Sharing out the kinetic energy in H₁₂¹¹⁺ as a hexagonal prism

Nuclei 1–6 (charge 1) are at height z = 0.6, 1 from the z axis, at azimuths 0°, 60°, …, 300°; nuclei 7–12 (charge 1) are at height z = −0.6, 1 from the z axis, at azimuths 0°, 60°, …, 300°. They are held fixed. An electron in ℝ³, at distances r₁, …, r₁₂ from them, has H = −½Δ − 1/r₁ − … − 1/r₁₂ in atomic units. How well do fragments of fewer than 12 nuclei bound its ground energy E from below?

Bounds are rounded outwards (lower ones down, upper ones up). Gaps, and the percentages of them closed, come from the printed bounds.

The point group D₆h makes all 12 sites equivalent. The distances are
site | to 1–12
1 | 1 (×2), 1.2, 1.56 (×2), 1.73 (×2), 2, 2.11 (×2), 2.33

If H is an average of Hamiltonians with charges on fewer sites, E is at least the average of their ground energies, since H's ground state is a trial state for each of these fragments. If each fragment's weight is shared among its images under D₆h, it's enough to match the total charge 12 on {1–12}. Single atoms do best with charge 12 each, which gives E ≥ −72. For more sites, a search with linear programs picks weights, and charges in steps of 0.5. Beyond pairs it skips some sets of sites, favouring the most spread out. Pairs are certified in spheroidal coordinates, larger fragments by Birman–Schwinger.

With nearest-neighbour pairs:
−½Δ − 6/r₁ − 6/r₂ (sites 1 apart) ≥ −24.44, weight 1
Its images average to H, so E ≥ −24.44.

With all pairs:
−½Δ − 6/r₁ − 6/r₁₀ (sites 2.33 apart) ≥ −20.58, weight 1
Its images average to H, so E ≥ −20.58.

With triples:
−½Δ − 4/r₁ − 4/r₃ − 4/r₁₁ (sites 1.73, 2.11, 2.11 apart) ≥ −12.41, weight 1
Its images average to H, so E ≥ −12.41.

With quadruples:
−½Δ − 3/r₁ − 3/r₄ − 3/r₈ − 3/r₁₁ (sites 2, 1.56, 2.11, 2.11, 1.56, 2 apart) ≥ −9.94, weight 1
Its images average to H, so E ≥ −9.94.

With quintuples:
−½Δ − 2/r₁ − 2.5/r₃ − 2.5/r₅ − 2.5/r₇ − 2.5/r₁₀ (sites 1.2 or more apart) ≥ −9.42, weight 1
Its images average to H, so E ≥ −9.42.

With sextuples:
−½Δ − 2/r₁ − 2/r₃ − 2/r₅ − 2/r₈ − 2/r₁₀ − 2/r₁₂ (sites 1.56 or more apart) ≥ −8.99, weight 1
Its images average to H, so E ≥ −8.99.

All 12 nuclei together, with 18 Sturmian shells each, give −8.7979 ≤ E ≤ −8.7964 in 3.5 s. Gaps are measured from −8.7964.
fragments | site sets tried | lower | gap/(−E) | previous gap closed | added time
atoms | 1 | −72 | 719% | – | –
nearest-neighbour pairs | 1 | −24.44 | 178% | 75% | 80 ms
all pairs | 7 | −20.58 | 134% | 25% | 0.5 s
triples | 4 | −12.41 | 41% | 69% | 5.8 s
quadruples | 4 | −9.94 | 13% | 68% | 12 s
quintuples | 4 | −9.42 | 7.1% | 45% | 8.6 s
sextuples | 4 | −8.99 | 2.2% | 69% | 4.3 s

By weight, the chosen pairs are 2.33 apart, against 1.67 over all 66 pairs. Searching again without one pair and its equivalents takes −20.58 to −20.86 for {1,10}. The pair bound lets each fragment choose its own state, with these uncertified moments:
state | ⟨−½Δ⟩ | ⟨1/r⟩ at 1–12
{1,10}, charges 6, 6 | 18.0 | 3.21
all 12 | 1.2 | 0.831
On average they pay 18.0 of kinetic energy for 38.6 of attraction, where the real state pays 1.2 for 10.

The nuclei repel by at least 42.87, so the −24.44 from nearest-neighbour pairs, unlike the atoms' bound, puts this geometry above −0.5, the energy of hydrogen and 11 distant bare nuclei.